Critical couplings of the well e^(−r) − r²e^(−4r), from Birman–Schwinger traces

In the continuum in three dimensions, H = −∇² − g v(r) (ħ = 1, mass ½), with v(r) = e^(−r) − r²e^(−4r). Bound states with ℓ = 0 appear at couplings g₁ < g₂ < …. Bound the first two from the sums Tₙ = Σⱼ gⱼ⁻ⁿ, then repeat for v multiplied by e^(−r) and for v multiplied by r.

Bounds are rounded outwards (lower ones down, upper ones up). Percentages come from the printed numbers.

At zero energy the reduced radial function obeys f″ = −g v f. Starting from f(∞) = 1, it is regular when the Jost function D(g) = f(0) vanishes. In f = Σ(−g)ⁿfₙ, with f₀ = 1, each fₙ₊₁ is v fₙ integrated twice from infinity. With D = Σ(−g)ⁿdₙ:

v f₀ = e^(−r) − r²e^(−4r)
f₁ = e^(−r) − (3/128 + r/16 + r²/16)e^(−4r)
d₁ = 1 − 3/128 = 125/128 = 0.9765625
v f₁ = e^(−2r) − (3/128 + r/16 + 17r²/16)e^(−5r) + (3r²/128 + r³/16 + r⁴/16)e^(−8r)
f₂ = e^(−2r)/4 − (971/80000 + 73r/2000 + 17r²/400)e^(−5r) + (57/524288 + 21r/32768 + 27r²/16384 + r³/512 + r⁴/1024)e^(−8r)
d₂ = 1/4 − 971/80000 + 57/524288 ≈ 0.2379712
d₃ ≈ 0.02578944, d₄ ≈ 0.001572812, d₅ ≈ 0.00006140557

Decimals are shown rounded, and later steps use unrounded values. D is the determinant Π(1 − g/gⱼ) of a positive kernel, so T₁ = d₁, T₂ = d₁T₁ − 2d₂, and so on by Newton's identities:

T₂ = 15625/16384 − 77978409/163840000 ≈ 0.4777319
T₃ ≈ 0.46653504 − 0.23239377 + 0.07736832 ≈ 0.3115096
T₄ ≈ 0.30420858 − 0.11368644 + 0.02518500 − 0.00629125 ≈ 0.2094159
T₅ ≈ 0.1414689

Positivity means Tₙ^(−1/n) < g₁ < Tₙ₋₁/Tₙ. By Bonferroni's inequalities, the first zero of D cut off at order n is a lower bound for odd n and an upper one for even n. A validated node count gives 1.4787293 < g₁ < 1.4787294, and brackets give each printed bound's relative error, from the middle of that interval.

n | Tₙ^(−1/n) | Tₙ₋₁/Tₙ | zero at order n
1 | 1.02 (31%) | none | 1.02 (31%)
2 | 1.446 (2.2%) | 2.05 (39%) | 1.97 (33%)
3 | 1.4751 (0.25%) | 1.534 (3.7%) | 1.462 (1.1%)
4 | 1.47824 (0.033%) | 1.4876 (0.60%) | 1.47972 (0.067%)
5 | 1.478658 (0.0048%) | 1.4803 (0.11%) | 1.478689 (0.0027%)

Four traces also define a 2×2 Ritz problem, (T₁ − gT₂)(T₃ − gT₄) = (T₂ − gT₃)², or g² − 18.52354g + 25.27281 = 0. Its roots G₁ ≈ 1.483109 and G₂ ≈ 17.0404 give g₁ ≤ 1.4832, 2.0 times closer than T₃/T₄, and g₂ ≤ 17.05. Taking G₂⁻⁴ ≈ 0.0000119 out of T₄ raises that trace's bound from 1.478248 to g₁ ≥ 1.478269, which removes 4.4% of its error. Taking G₁⁻² ≈ 0.45463 out of T₂ gives g₂ ≥ 6.57, which is 16% below the node count's g₂ ≈ 7.8460.

For v multiplied by e^(−r):
v f₀ = e^(−2r) − r²e^(−5r)
f₁ = e^(−2r)/4 − (6/625 + 4r/125 + r²/25)e^(−5r)
d₁ = 1/4 − 6/625 = 601/2500 = 0.2404
v f₁ = e^(−4r)/4 − (6/625 + 4r/125 + 29r²/100)e^(−7r) + (6r²/625 + 4r³/125 + r⁴/25)e^(−10r)
f₂ = e^(−4r)/64 − (3323/3001250 + 173r/42875 + 29r²/4900)e^(−7r) + (57/3125000 + 21r/156250 + 27r²/62500 + 2r³/3125 + r⁴/2500)e^(−10r)
d₂ = 1/64 − 3323/3001250 + 57/3125000 ≈ 0.01453603
d₃ ≈ 0.0003910053, d₄ ≈ 5.917569×10⁻⁶
T₂ = 361201/6250000 − 872525481/30012500000 ≈ 0.02872009
T₃ ≈ 0.006904310 − 0.003494463 + 0.001173016 ≈ 0.004582863
T₄ ≈ 0.0011017203 − 0.0004174762 + 0.0000939977 − 0.0000236703 ≈ 0.0007545715
Then g² − 74.43808g + 414.0356 = 0, so 6.0336 ≤ g₁ ≤ 6.055 and, from T₂, 26.3 ≤ g₂ ≤ 68.4.

For v multiplied by r:
v f₀ = r e^(−r) − r³e^(−4r)
f₁ = (2 + r)e^(−r) − (3/128 + 9r/128 + 3r²/32 + r³/16)e^(−4r)
d₁ = 2 − 3/128 = 253/128 ≈ 1.976563
v f₁ = (2r + r²)e^(−2r) − (3r/128 + 9r²/128 + 67r³/32 + 17r⁴/16)e^(−5r) + (3r³/128 + 9r⁴/128 + 3r⁵/32 + r⁶/16)e^(−8r)
f₂ = (7/8 + r + r²/4)e^(−2r) − (2529/100000 + 38451r/400000 + 13161r²/80000 + 607r³/4000 + 17r⁴/400)e^(−5r) + (1683/16777216 + 171r/262144 + 1053r²/524288 + 123r³/32768 + 141r⁴/32768 + 3r⁵/1024 + r⁶/1024)e^(−8r)
d₂ = 7/8 − 2529/100000 + 1683/16777216 ≈ 0.8498103
d₃ ≈ 0.1560604, d₄ ≈ 0.01582549
T₂ = 64009/16384 − 44554535023/26214400000 ≈ 2.207179
T₃ ≈ 4.362627 − 1.679703 + 0.4681813 ≈ 3.151105
T₄ ≈ 6.228355 − 1.875683 + 0.3084632 − 0.06330196 ≈ 4.597833
Then g² − 9.748895g + 6.201315 = 0, so 0.682912 ≤ g₁ ≤ 0.6842 and, from T₂, 3.76 ≤ g₂ ≤ 9.07.

In these two cases node counts give g₁ ≈ 6.0357 and 0.683009, and g₂ ≈ 31.416 and 4.3937, so g₂/g₁ goes from 5.31 to 5.21 and 6.43. Bargmann's 1/T₁ now falls short of g₁ by 31% and 26%, and T₂^(−1/2) by 2.2% and 1.5%.